Bottom of the lowest band, from local energies, in a tetragonal lattice with space group P4₂/mbc

A particle in the infinite continuum has H = −∇² + V, where

V = 4 C₁ + 4 C₂
C₁ = cos 2x cos z − cos 2y cos z
C₂ = sin 2x sin y − sin x sin 2y

The coordinates are the phases bᵢ·r of the cell's reciprocal basis, so ∇² = ∂x² + ∂y² + 0.25∂z², with energies in units of ħ²b₁²/2m. Reciprocal vectors G = (h, j, l) have integer entries, and |G|² = h² + j² + 0.25l². Bound the least energy E₀, which is measured from V's mean.

Bounds are rounded outwards (lower ones down, upper ones up). Percentages come from the printed numbers.

Term by term V ≥ −(4×2 + 4×2) = −16, and subdividing the cell proves V ≥ v = −9.93. To improve on E₀ ≥ −9.93, write H = (∇ + ∇S)†·(∇ + ∇S) + ε, with S real and periodic. Here ε = V + ∇²S − |∇S|² is the local energy of exp(−S). The first term is nonnegative and annihilates exp(−S), so min ε ≤ E₀ ≤ max ε (Barta).

Build S from C₁ and C₂. Each symmetrized wave C below has −∇²C = tC, so its coefficient in ∇Cᵢ·∇Cⱼ is that in CᵢCⱼ times (tᵢ + tⱼ − t)/2.

wave | t | size at most
C₁ | 4.25 | 2
C₂ | 5 | 2
C₃ = cos 2z | 1 | 1
C₄ = cos x cos y | 2 | 1
C₅ = cos 2x + cos 2y | 4 | 2
C₆ = sin 2x sin y cos z + sin x sin 2y cos z | 5.25 | 2
C₇ = cos 2x cos 2y | 8 | 1
C₈ = cos 2x cos 2y cos 2z | 9 | 1
C₉ = cos 3x cos y + cos x cos 3y | 10 | 2
C₁₀ = sin 3x sin 2y cos z + sin 2x sin 3y cos z | 13.25 | 2
C₁₁ = cos 4x + cos 4y | 16 | 2
C₁₂ = cos 4x cos 2z + cos 4y cos 2z | 17 | 2
C₁₃ = sin 4x sin y cos z + sin x sin 4y cos z | 17.25 | 2
C₁₄ = cos 3x cos 3y | 18 | 1
C₁₅ = cos 4x cos 2y + cos 2x cos 4y | 20 | 2

C₁² = 1/2 + (1/2) C₃ − C₇ − C₈ + (1/4) C₁₁ + (1/4) C₁₂, so |∇C₁|² = 17/8 + (15/8) C₃ − (1/4) C₇ + (1/4) C₈ − (15/16) C₁₁ − (17/16) C₁₂
C₁C₂ = (1/2) C₆ − (1/2) C₁₀ + (1/2) C₁₃, so ∇C₁·∇C₂ = C₆ + C₁₀ − 2 C₁₃
C₂² = 1/2 − (1/2) C₄ − (1/4) C₅ + (1/2) C₉ − (1/4) C₁₁ − (1/2) C₁₄ + (1/4) C₁₅, so |∇C₂|² = 5/2 − 2 C₄ − (3/4) C₅ + (3/4) C₁₁ + 2 C₁₄ − (5/4) C₁₅

For S = s₁C₁ + s₂C₂, ε has mean −2.125 s₁² − 2.5 s₂², and its terms include C₁ times 4 − 4.25 s₁ and C₂ times 4 − 5 s₂.

The coefficients 16/17 and 0.8 would make ∇²S cancel V. Tuned for a term-by-term estimate, S = 0.26 C₁ + 0.29 C₂ gives
ε = −0.3539 + 2.895 C₁ + 2.55 C₂ − 0.12675 C₃ + 0.1682 C₄ + 0.063075 C₅ − 0.1508 C₆ + 0.0169 C₇ − 0.0169 C₈ − 0.1508 C₁₀ + 0.0003 C₁₁ + 0.071825 C₁₂ + 0.3016 C₁₃ − 0.1682 C₁₄ + 0.105125 C₁₅.
The waves add up to at most 13.074 in size, so E₀ ≥ −13.43, which is no better than v.

Tuned for the true minimum, S = 0.45 C₁ + 0.43 C₂ gives
ε = −0.8925625 + 2.0875 C₁ + 1.85 C₂ − 0.3796875 C₃ + 0.3698 C₄ + 0.138675 C₅ − 0.387 C₆ + 0.050625 C₇ − 0.050625 C₈ − 0.387 C₁₀ + 0.05116875 C₁₁ + 0.21515625 C₁₂ + 0.774 C₁₃ − 0.3698 C₁₄ + 0.231125 C₁₅.
At (0, π/2, π), ε ≈ −4.91, and subdivision proves −5.27 ≤ ε ≤ 5.0 everywhere.

Since min ε is concave in S, it can be maximized numerically, and then proved by subdivision. The listed waves join S in order of their terms' sizes in the last ε above. The shortfall is measured from the upper end of −3.418 ≤ E₀ ≤ −3.417, which Ritz's method and a Schur complement give in 510 fully symmetric functions (the ground state is positive, so it has that symmetry).

waves in S | rounded coefficients of C₁, C₂ | E₀ ≥ | relative shortfall | time
C₁ and C₂ | 0.44, 0.43 | −5.27 | 54% | 0.1 s
+ C₆, C₁₃ | 0.56, 0.50 | −4.85 | 42% | 1.0 s
+ C₁₀, C₁₂, C₁₅ | 0.62, 0.53 | −4.53 | 33% | 4.8 s
+ C₃, C₄, C₅, C₇, C₈, C₉, C₁₁, C₁₄ | 0.62, 0.55 | −3.85 | 13% | 0.8 s
+ 15 more from the previous row's ε | 0.72, 0.61 | −3.62 | 5.9% | 1.5 s

Add one wave to C₁ and C₂ and optimize again, for six of the 13 others. C₃ with a rounded coefficient of −0.53 gives E₀ ≥ −4.78 (removing 26% of the shortfall), C₆ with −0.039 gives −5.00 (15%), C₁₃ with 0.024 gives −5.03 (13%) and C₁₅ with −0.014 gives −5.15 (6.5%). C₁₀ and C₁₂ each remove little or nothing.

Second-order perturbation theory gives −4²×(1/2)/4.25 − 4²×(1/2)/5 ≈ −3.482, which is provably too low, by about 1.9% of |E₀|.